Barta's bound for the Heisenberg model on a 13-site fragment of the body-centred cubic lattice

For 13 spins 1/2, H = Σ Sᵢ·Sⱼ over 20 bonds: 1–4, 1–5, 2–6, 2–7, 3–5, 3–6, 4–9, 5–8, 5–9, 5–10, 6–8, 6–10, 6–11, 7–11, 8–12, 8–13, 9–12, 10–12, 10–13, 11–13. Bound the lowest energy E with total Sᶻ = 1/2, and the step from E to the lowest energy with Sᶻ = 3/2.

Bounds are rounded outwards (lower ones down, upper ones up) unless marked “about”. Errors and the step's range come from the printed bounds.

Rotating the sublattice {4,5,6,7,12,13} by π about z (Marshall) makes every exchange element −1/2, so E ≥ min Hψ/ψ for any ψ > 0 on the 1716 configurations with 6 spins down. By Lieb–Mattis the ground state has spin (7 − 6)/2 = 1/2, so E is its energy. If a counts antiparallel bonds, ψ = 1 has Hψ/ψ = 5 − a. As a is at most 20 and averages 20×2×6×7/(13×12) = 140/13, −15 ≤ E ≤ −5.769.

Take ψ = tᵃ with t = 1.28. Exchanging an antiparallel bond's spins adds −½t^(the change in a) to the diagonal energy. The worst configuration at each a:
a | configurations | down spins of the worst | Hψ/ψ
20 | 1 | {4,5,6,7,12,13} | −5 − ½(2t⁻² + 2t⁻³ + 2t⁻⁴ + 8t⁻⁵ + 2t⁻⁶ + 4t⁻⁷) ≥ −8.207
18 | 5 | {2,4,5,6,12,13} | −4 − ½(t² + 3t⁻² + 2t⁻³ + t⁻⁴ + 8t⁻⁵ + t⁻⁶ + 2t⁻⁷) ≥ −7.854
17 | 6 | {1,3,7,8,9,10} | −3.5 − ½(t + 1 + t⁻¹ + t⁻² + 5t⁻³ + t⁻⁴ + 4t⁻⁵ + t⁻⁶ + 2t⁻⁷) ≥ −7.588
16 | 19 | {1,6…10} | −3 − ½(t + 1 + 4t⁻¹ + 2t⁻² + 6t⁻³ + 2t⁻⁴) ≥ −8.116
15 | 38 | {2,5,8,9,10,11} | −2.5 − ½(2t³ + t + 2t⁻² + 8t⁻³ + 2t⁻⁴) ≥ −8.128
14 | 73 | {4…8,10} | −2 − ½(4t + 2 + 6t⁻¹ + 2t⁻²) ≥ −8.515
13 | 162 | {4,5,7,8,12,13} | −1.5 − ½(t⁷ + 2 + 4t⁻¹ + 2t⁻² + 3t⁻³ + t⁻⁴) ≥ −8.390
12 | 255 | {3,4,7,8,12,13} | −1 − ½(2t³ + 4t + 4 + 2t⁻¹) ≥ −8.439
11 | 352 | {3,4,6,8,11,12} | −0.5 − ½(4t³ + 3t + 3 + t⁻¹) ≥ −8.505
10 | 369 | {2,3,4,6,8,12} | −½(t⁴ + 4t³ + t² + t + 2 + t⁻¹) ≥ −8.387
9 | 254 | {2,3,4,6,9,11} | 0.5 − ½(2t⁵ + t³ + 4t² + 1 + t⁻¹) ≥ −8.152
8 | 111 | {4,7,9,11,12,13} | 1 − ½(2t⁶ + 2t² + 4t) ≥ −7.597
7 | 50 | {1,5,8,10,12,13} | 1.5 − ½(2t⁵ + t⁴ + t³ + 3t²) ≥ −6.785
6 | 15 | {5,8,9,10,12,13} | 2 − ½(2t⁵ + t⁴ + 3t³) ≥ −5.924
5 | 6 | {1,4,5,8,9,12} | 2.5 − ½(t⁵ + 4t³) ≥ −3.413
So E ≥ −8.515. Raising t worsens the row a = 11, and lowering it a = 14. Numerically, those values of a hold 7.5% and 9.3% of the true state's weight.

For comparison, H is the sum of the stars of 2, 3 and 5 bonds around {4,5,6,7,12,13}, with the minima −(2 + 2)/4, −(3 + 2)/4 and −(5 + 2)/4, so E ≥ −2×1 − 2×1.25 − 2×1.75 = −8.

The eigenvector certifies −7.48591 ≤ E ≤ −7.48590. Barta's and Rayleigh's bounds, each optimized, with parameters counted after symmetry and errors relative to that upper end:
  tᵃ (1 parameter): −8.514 (14%) and −7.103 (5.1%)
  a factor per bond and site (14 parameters): −7.985 (6.7%) and −7.330 (2.1%)
  + pairs at distance 2 (27 parameters, 0.2 s): −7.821 (4.5%) and −7.432 (0.72%)
  + all pairs (36 parameters, 0.2 s): −7.747 (3.5%) and −7.452 (0.45%)
Rayleigh's best t is about 1.337, and at its unrounded value Barta's bound is about −9.4.

With 5 spins down, such functions give [−7.029, −6.672]. So by them alone the step lies between −7.029 + 7.452 = 0.423 and −6.672 + 7.747 = 1.075. That sector's eigenvector certifies [−6.70496, −6.70495], and the two eigenvectors narrow the difference to [0.78094, 0.78096].